Entropy of a three-state model with exclusions up to second neighbours on the square lattice

Each site of the infinite square lattice is in one of the states a, b, c. Nearest neighbours may not form the pair cc, and diagonal neighbours may not form the pairs ac or bb, in either order. All allowed configurations have weight 1. Bound κ = lim Z^(1/N), where Z sums these weights on a rectangle of N sites with free boundaries. The entropy per site is ln κ.

Bounds are rounded outwards (lower ones down, upper ones up), and the gaps between them come from the printed numbers.

Let λₙ and μₙ be the growth factors of Z per row on an open strip and on a cylinder, with rows of n sites. Building Z column by column instead uses a matrix S that is symmetric, because the weights are mirror symmetric. Rayleigh's principle for S, with half of a strip as trial vector, gives κ^(n−m) ≥ λₙ/λₘ for odd m < n, and tr Sⁿ gives κⁿ ≤ μₙ for even n (Calkin–Wilf).

Each growth factor is the top eigenvalue of a transfer matrix T. Rows equivalent under spatial symmetry form one class, as do those joined by a slash, which continue alike. Entry (i, j) sums the weights of all rows of class j that can follow one of class i. Rows that are forbidden, or that nothing can follow, are left out.

Strip of 1, on a, b, c: T = [1 1 1; 1 1 1; 1 1 0] has the characteristic factor x² − 2x − 2, so λ₁ = 1 + √3 ≈ 2.7321.
Strip of 2, on aa, ab, ac, bb, bc: T = [1 2 0 1 0; 1 1 1 0 1; 0 1 1 1 1; 1 0 2 0 0; 0 1 1 0 0] maps (57, 52, 48, 43, 28) to (204, 185, 171, 153, 100), so 185/52 ≤ λ₂ ≤ 204/57. Numerically, λ₂ ≈ 3.5645. Closing it changes nothing, so μ₂ = λ₂.
Strip of 3, on aaa, aab, aac, aba, abb, abc, aca, acb/bcb, bab, bac, bbb, bbc, cac, cbc: T = [1 2 0 1 2 0 0 0 1 0 1 0 0 0; 1 2 0 0 0 0 0 0 1 0 0 0 0 0; 0 0 0 1 2 0 0 0 0 0 1 0 0 0; 1 0 2 1 0 2 0 0 0 0 0 0 1 1; 1 0 2 0 0 0 0 0 0 0 0 0 1 0; 0 0 0 1 0 1 0 0 0 0 0 0 0 0; 0 0 0 0 0 0 0 0 1 2 1 2 1 1; 0 0 0 0 0 0 0 0 1 2 0 0 1 0; 1 2 0 0 0 0 1 3 1 0 0 0 0 0; 0 0 0 0 0 0 1 3 0 0 0 0 0 0; 1 0 2 0 0 0 1 0 0 0 0 0 1 0; 0 0 0 0 0 0 1 0 0 0 0 0 0 0; 0 0 0 1 2 0 1 3 0 0 1 0 0 0; 0 0 0 1 0 0 1 0 0 0 0 0 0 0] maps (49, 28, 21, 36, 24, 8, 33, 23, 47, 19, 30, 6, 40, 13) to (266, 152, 114, 196, 131, 44, 180, 125, 254, 102, 164, 33, 216, 69), so 69/13 ≤ λ₃ ≤ 33/6. Numerically, λ₃ ≈ 5.4274.
Cylinder of 3, on aaa, aab, aac, abb, abc, bbb: T = [1 3 0 3 0 1; 1 1 0 0 0 0; 0 0 0 1 0 1; 1 0 1 0 0 0; 0 0 0 0 1 0; 1 0 3 0 0 0] has the characteristic factor x⁵ − 2x⁴ − 10x³ + 12x² + 12x − 4, so μ₃ ≈ 3.6172.
Cylinder of 4, on aaaa, aaab, aaac, aabb, aabc, abab, abac, abbb, abbc/bbbc, abcb, acac, acbc/bcbc, bbbb: T = [1 4 0 4 0 2 0 4 0 0 0 0 1; 1 2 0 0 0 1 0 0 0 0 0 0 0; 0 0 0 0 0 1 0 2 0 0 0 0 1; 1 0 0 0 0 0 0 0 0 0 0 0 0; 0 0 0 0 0 1 0 0 0 0 0 0 0; 1 2 2 0 4 1 0 0 0 2 1 3 0; 0 0 0 0 0 0 0 0 0 0 1 3 0; 1 0 2 0 0 0 0 0 0 0 1 0 0; 0 0 0 0 0 0 0 0 0 0 1 0 0; 0 0 0 0 0 1 0 0 0 1 0 0 0; 0 0 0 0 0 1 2 2 6 0 1 3 1; 0 0 0 0 0 1 2 0 0 0 1 0 0; 1 0 4 0 0 0 0 0 0 0 2 0 0] maps (47, 18, 14, 7, 6, 39, 11, 16, 5, 7, 33, 14, 25) to (314, 122, 96, 47, 39, 263, 75, 108, 33, 46, 223, 94, 169), so 39/6 ≤ μ₄ ≤ 96/14. Numerically, μ₄ ≈ 6.7363.

Each eigenvalue lies between a Rayleigh quotient and the largest ratio (Tv)ᵢ/vᵢ of a positive vector (Collatz–Wielandt), and what follows uses those enclosures unrounded, or the exact values. The table takes the best m, and gives the least gap so far in ln κ over the entropy, Δ ≈ 0.43 per site.
n | m | κ ≥ | κ ≤ | gap/Δ | time
2 | 1 | 1.3047 | 1.8880 | 86% | <0.01 s
3 | 1 | 1.4094 | – | 68% | <0.01 s
4 | 3 | 1.4815 | 1.6111 | 20% | <0.01 s
5 | 3 | 1.5033 | – | 16% | <0.01 s
6 | 5 | 1.5149 | 1.5618 | 7.1% | 0.01 s
7 | 5 | 1.5220 | – | 6.0% | <0.01 s
8 | 7 | 1.5252 | 1.5467 | 3.3% | 0.09 s
9 | 7 | 1.5284 | – | 2.8% | 0.1 s
10 | 9 | 1.5294 | 1.5406 | 1.7% | 1 s
11 | 9 | 1.5313 | – | 1.4% | 1 s
12 | 11 | 1.5314 | 1.5377 | 0.95% | 15 s

The trial vector may also weight the states a, b, c along each side of the strip: (5, 3, 1) lifts √(λ₃/λ₁) from 1.4094 to 1.5088, and (3, 2, 1) lifts √(λ₅/λ₃) from 1.5033 to 1.5290.

Altogether 0.4261 ≤ ln κ ≤ 0.4303. With activities exp(∓0.2) for state a, μ₁₂ gives κ ≤ 1.4044 and κ ≤ 1.7741. By convexity, with κ ≥ 1.5314, its share ρ of the sites obeys 0.43 ≤ ρ ≤ 0.74.